15 repelling beads joined by 18 springs into two beads bridged by strands of 3, 3, 3, 4 and 5 springs

Classical beads a to o move in three dimensions. Each of the springs ab, af, ah, ak, ao, bc, cd, de, dg, di, dl, ef, gh, ij, jk, lm, mn, no has the energy r²/2, and each of the 105 pairs of beads adds 1/r, r being their distance. Springs can cross. Enclose the lowest energy E₀.

Bounds are rounded outwards (lower ones down, upper ones up), the best c down, and energies in other dimensions up. Unless stated otherwise, gaps come from the printed bounds.

For any w > 0, 1/r ≥ m(w) − wr²/2 with m = (3/2)w^(1/3), and equality at w = 1/r³. Giving each pair a weight w leaves Σ m(w) plus a quadratic form in the positions, with the matrix Ω = L − L(w), where L is the springs' graph Laplacian and L(w) that of the weights. So Ω ⪰ 0 proves E₀ ≥ Σ m(w).

Equal weights. The degrees are 5, 2, 2, 5, 2, 2, 2, 2, 2, 2, 2, 2, 2, 2, 2, and det(λ − L) = λ(λ − 1)²(λ − 3)²(λ⁵ − 13λ⁴ + 57λ³ − 102λ² + 69λ − 15)(λ⁵ − 15λ⁴ + 81λ³ − 198λ² + 219λ − 87). Its lowest nonzero root, 0.4403, must cover the eigenvalue 15w of L(w), so w = 0.02935 (rounded down) and E₀ ≥ 48.58.

Paths. There are 18, 33, 40, 14 pairs at graph distances D = 1, 2, 3, 4. Try w = c/D³. By Cauchy–Schwarz a pair's r² is at most D times the sum of r² along a shortest path, so it loads each spring there by c/D², shared equally among such paths. The loads, divided by c, are
ao dl: 1 + 5/4 + 9/9 + 7/16 = 3.6875
ak di: 1 + 5/4 + 9/9 + 3/16 = 3.4375
ab af ah cd de dg: 1 + 5/4 + (19/3)/9 + (3/2)/16 = 3.0475
lm no: 1 + 2/4 + 6/9 + (11/2)/16 = 2.5104
ij jk: 1 + 2/4 + 6/9 + 3/16 = 2.3542
bc ef gh: 1 + 2/4 + (19/3)/9 + (3/2)/16 = 2.2975
mn: 1 + 2/4 + 3/9 + (11/2)/16 = 2.1771
Loads up to 1 keep Ω ⪰ 0, so c ≈ 0.2712. The unrounded c gives m ≈ 0.97091, 0.48546, 0.32364, 0.24273 and E₀ ≥ 49.84. Testing Ω directly allows c = 0.4041, for 56.92.

Free weights. E is convex in the Gram matrix of the beads, so its minimum in 14 dimensions is easy to find, and its unrounded distances give the best w, here rounded down.
pairs | D | r | w | m | r in 3D
ab af ah cd de dg | 1 | 1.555 | 0.265 | 0.9635 | 1.46–1.56
ak di | 1 | 1.699 | 0.203 | 0.8816 | 1.76
ao dl | 1 | 1.788 | 0.175 | 0.8390 | 1.84
bc ef gh | 1 | 1.320 | 0.434 | 1.1357 | 1.31–1.36
ij jk | 1 | 1.358 | 0.399 | 1.1043 | 1.40
lm no | 1 | 1.426 | 0.344 | 1.0510 | 1.46
mn | 1 | 1.331 | 0.424 | 1.1269 | 1.37
ac ae ag bd df dh | 2 | 2.341 | 0.0779 | 0.6406 | 2.29–2.38
aj dj | 2 | 2.734 | 0.0489 | 0.5485 | 2.81
an dm | 2 | 3.010 | 0.0366 | 0.4980 | 3.07
bf bh ce cg eg fh | 2 | 2.295 | 0.0827 | 0.6535 | 1.67–2.70
bk ci ei fk gi hk | 2 | 2.518 | 0.0626 | 0.5956 | 1.96–3.05
bo cl el fo gl ho | 2 | 2.678 | 0.052 | 0.5599 | 2.10–3.22
ik | 2 | 2.229 | 0.0903 | 0.6730 | 2.32
il ko | 2 | 2.954 | 0.0388 | 0.5078 | 3.44
ln mo | 2 | 2.418 | 0.0707 | 0.6202 | 2.50
ad | 3 | 2.320 | 0.08 | 0.6463 | 2.39
ai dk | 3 | 2.839 | 0.0437 | 0.5283 | 2.94
am dn | 3 | 3.485 | 0.0236 | 0.4303 | 3.57
be bg cf ch eh fg | 3 | 2.647 | 0.0538 | 0.5663 | 2.15–3.01
bi ck ek fi gk hi | 3 | 3.047 | 0.0353 | 0.4921 | 2.62–3.52
bj cj ej fj gj hj | 3 | 3.209 | 0.0302 | 0.4671 | 2.59–3.83
bl co eo fl go hl | 3 | 3.310 | 0.0275 | 0.4528 | 2.89–3.80
bn cm em fn gm hn | 3 | 3.625 | 0.0209 | 0.4132 | 2.92–4.29
im kn | 3 | 4.039 | 0.0151 | 0.3708 | 4.63
jl jo | 3 | 3.890 | 0.0169 | 0.3849 | 4.44
lo | 3 | 2.866 | 0.0424 | 0.5231 | 3.00
al do | 4 | 3.138 | 0.0323 | 0.4777 | 3.25
bm cn en fm gn hm | 4 | 3.859 | 0.0173 | 0.3879 | 3.22–4.50
in km | 4 | 4.391 | 0.0118 | 0.3415 | 4.96
io kl | 4 | 3.887 | 0.017 | 0.3857 | 4.34
jm jn | 4 | 4.674 | 0.00979 | 0.3209 | 5.39
Ω has the diagonal 3.328, 0.704, 0.704, 3.328, 0.704, 0.704, 0.704, 0.704, 0.888, 0.87, 0.888, 1.024, 0.95, 0.95, 1.024, and exact elimination finds only the positive pivots 3.33, 0.542, 0.147, 0.518, 0.521, 0.007, 0.501, 0.005, 0.518, 0.242, 0.005, 0.171, 0.02, 0.01. So E₀ ≥ 62.11. Weights of 14 digits (0.02 s) give 62.15, and with the best of 150 descents in 3D,
62.15 ≤ E₀ ≤ 63.28.

Relative to the upper bound, the gap is 23% with equal weights, 21% with paths, 10% with the best c and 1.8% with free weights. The relaxed optimum spans 5 dimensions (numerically), with Σx² = 26.6, 12.8, 9.88, 5.27, 5.27 along its principal axes. The trial has Σx² = 36.9, 13.6, 11.7. Of the gap, from unrounded values, 0.3% is the quadratic form Ω, and the tangents lose 99.7%, led by the rows of bk (16.8%), bf (16.6%) and bo (14.5%). The best energies found in 1D (95.16) and in 2D (67.04) obey the same bound.